Cutting a pentagonal antiprism into fragments: lower bounds in the Hubbard model

The 10 sites have one orbital each, and the 20 bonds are 1–2–…–10, 1–3, 1–9, 1–10, 2–4, 2–10, 3–5, 4–6, 5–7, 6–8, 7–9 and 8–10. The Hamiltonian is H = −t Σ hᵢⱼ + U Σ nᵢ↑nᵢ↓, where hᵢⱼ = Σσ (c†ᵢσ cⱼσ + h.c.) hops along a bond. Here t = 1 and U = 6, so energies are in units of t.

We bound E₀, the lowest energy of this finite lattice model with nine electrons, using interacting pieces of at most five sites.

Bounds are rounded outwards (lower ones down, upper ones up), unless marked “about”. Gaps and percentages come from the printed numbers.

From above, the best determinant found gives −6.710 and a Lanczos vector of spin 1/2 over 52,920 determinants gives E₀ ≤ −8.334, with a hopping energy of −12.3. For a lower bound, put xᵢ = nᵢ − 1 and qᵢ = xᵢ²/2. Since Σxᵢ = −1, the on-site terms equal 6Σqᵢ − 3, and any multiple μ(Σxᵢ + 1) can be subtracted. If H is cut into pieces, E₀ is at least the sum of their lowest eigenvalues, each taken over all electron numbers N and spins S (Anderson's bound).

Start with the triangles. Each term is shared equally among those of the 10 pieces that contain it. Here μ = −0.6, which leaves a constant of −2.4. Like pieces share a row.

piece | how many | N, S | energy ≥
−0.5(h₁₂ + h₂₃) − h₁₃ + 2(q₁ + q₂ + q₃) + 0.2(x₁ + x₂ + x₃) | 10 | 3, 1/2 | −1.437

So E₀ ≥ −2.4 − 10×1.437 = −16.770. The pieces' ground states disagree: ⟨q₁⟩ is 0.038 in {1, 2, 10} but 0.148 in {1, 9, 10} (the symmetry-averaged trial state has 0.117). Moving a little of a term to the piece where it contributes the higher energy raises the sum.

The next table tunes the shares, then adds a free-electron piece that spans the whole graph (its minimum is −Σ|one-electron levels|), and then lets overlapping pieces trade terms Sᵢ·Sⱼ, xᵢxⱼ and longer hops that cancel in the sum. Each entry has its own tuned μ.

pieces | how many | sites in each | equal | tuned | free piece | trades | gap/hopping energy | seconds
bonds | 20 | 2 | −26.18 | −26.18 | −14.84 | −14.84 | 53% | 0.2
stars (a site and its neighbours) | 10 | 5 | −10.96 | −10.42 | −10.42 | −10.28 | 16% | 0.9
connected triples | 40 | 3 | −19.47 | −15.00 | −13.50 | −13.27 | 40% | 0.5
triangles | 10 | 3 | −16.71 | −16.26 | −13.89 | −13.89 | 45% | 0.1
connected sets of four | 80 | 4 | −17.80 | −12.19 | −12.12 | −11.68 | 27% | 2.5
fused triangles (joined in pairs where they share a bond) | 10 | 4 | −13.01 | −12.63 | −12.36 | −12.25 | 32% | 0.2

For the stars, the three steps remove 21%, 0% and 5% of the equal shares' gap. Without the free piece, the tuned bonds and triangles do worse than simply dropping U, which gives about −15.94.

Here is a whole certificate on the stars, with the shares from the column “tuned” rounded. Here μ = −0.6, which leaves a constant of −2.4. Copies are images under the symmetries of H. A piece's slack is its mean in the symmetry-averaged trial state less its bound.

piece | copies | N, S | energy ≥ | slack
−0.2(h₁₂ + h₄₅) − 0.35(h₁₃ + h₃₅) − 0.3(h₂₃ + h₂₄ + h₃₄) + 0.5(q₁ + q₅) + 1.1(q₂ + q₄) + 2.8q₃ + 0.05(x₁ + x₅) + 0.1(x₂ + x₄) + 0.3x₃ | 10 | 5, 1/2 | −0.812 | 0.219

So E₀ ≥ −2.4 − 10×0.812 = −10.520. The best entry in the table of all the cuts gives −10.28 ≤ E₀ ≤ −8.334.